Temple's bound with a proved gap for a 16-site piece of the square lattice in the Hubbard model

The sites, with one orbital each, lie on a square grid:

         1
 2   3   4   5
 6       7   8   9
10  11      12  13
    14  15  16

The 18 nearest-neighbour bonds are 2–3–4–5, 7–8–9, 10–11, 12–13, 14–15–16, 1–4, 2–6, 4–7, 5–8, 6–10, 8–12, 9–13, 11–14 and 12–16. The Hamiltonian is H = −t Σ hᵢⱼ + U Σ nᵢ↑nᵢ↓, where hᵢⱼ = Σσ (c†ᵢσ cⱼσ + h.c.) hops along a bond. Here t = 1 and U = 3, so energies are in units of t.

With three electrons and total spin 1/2, this finite lattice model has 1,360 multiplets, with energies E₀ ≤ E₁ ≤ …. We bound E₀ from both sides, using only products of the Hamiltonian with vectors.

Bounds are rounded outwards: lower ones (including Temple's ρ) down, and upper ones (the mean energies) up. Differences and percentages come from the printed numbers.

Temple's inequality says that a state with mean energy m and variance σ² gives E₀ ≥ m − σ²/(ρ − m), provided that m < ρ ≤ E₁. It follows from ⟨(H − E₀)(H − ρ)⟩ ≥ 0. A Ritz value for E₁ is an upper bound, so it can't serve as ρ. But the repulsion is positive, so no level Eⱼ falls as U grows, and at U = 0 all are known. The one-electron levels are ±2.612, ±1.986, ±1.876, ±1.392, ±1.126, ±0.565, ±0.434 and 0 (twice). Listing their occupations from the lowest up, the free doublets begin:

level | occupations | energy
E₀ | 21 | −7.210
E₁ | 201 | −7.100
E₂ | 2001 | −6.616
E₃ | 12 | −6.584
E₄–E₅ | 111 | −6.474

The free E₁ gives ρ = −7.101, but at U = 3 the best trial state has m = −6.828645, which is above it. So start from E₂ ≥ −6.617 and raise U in steps, with the start and the steps planned from the numerical low spectrum up to the final U. Eⱼ ≥ x means that at most j levels lie below x, so finding i of them in a window under x leaves at most j − i below the window, there and at all larger U. Residuals verify each value to 10⁻⁴ (<0.01 s in all, without the planning).

U | known | eigenvalues found below that | conclusion
3 | E₂ ≥ −6.617 | −6.7925 | E₁ ≥ −6.793

So ρ = −6.793 is valid at U = 3. The trial states are Lanczos vectors grown from the free ground doublet, which has Σ⟨nᵢ↑nᵢ↓⟩ = 0.0016 + 0.0006 + 0.0056 + 0.0533 + 2×0.0163 + 0.0001 + 0.0707 + 0.0111 + 0.000006 + 0.0000004 + 0.0318 + 0.0090 + 0.00002 + 0.0003 + 0.0029 ≈ 0.2196, and so m ≈ −7.210 + 3×0.2196. The tridiagonal matrix begins with −6.55, 1.39, −0.61, −1.64, −0.06 on its diagonal and 1.24, 2.57, 2.76, 3.03 beside it. Lehmann's bound is Temple's for the vector of the same Krylov space that makes it highest. Widths are shares of the 0.277 that m gains in all.

Lanczos steps | m ≥ E₀ | σ² | ρ − m | Temple | width | Lehmann | width
0 | −6.552 | 1.54 | −0.241 | no bound | – | no bound | –
1 | −6.741 | 0.151 | −0.052 | no bound | – | no bound | –
2 | −6.769 | 0.0395 | −0.024 | no bound | – | no bound | –
3 | −6.780 | 0.0257 | −0.013 | no bound | – | no bound | –
4 | −6.786 | 0.0158 | −0.007 | no bound | – | no bound | –
6 | −6.792 | 0.00759 | −0.001 | no bound | – | no bound | –
8 | −6.7948668 | 0.00182 | 0.0018668 | −7.77 | 352% | −7.36 | 204%
10 | −6.7954 | 0.000543 | 0.0024 | −7.03 | 85% | −6.90 | 38%
12 | −6.79566 | 0.000593 | 0.00266 | −7.02 | 81% | −6.847 | 19%
15 | −6.79795 | 0.00859 | 0.00495 | −8.54 | 629% | −6.837 | 14%
20 | −6.8235 | 0.0109 | 0.0305 | −7.19 | 132% | −6.8331 | 3.5%
25 | −6.8285 | 0.000309 | 0.0355 | −6.8373 | 3.2% | −6.8308 | 0.83%
30 | −6.828645 | 0.0000077 | 0.035645 | −6.82887 | 0.081% | −6.828741 | 0.035%

Temple's last bound is −6.82887, and Lehmann's best gives −6.828741 ≤ E₀ ≤ −6.828645. This doublet is nondegenerate, with the next at least 0.035645 higher.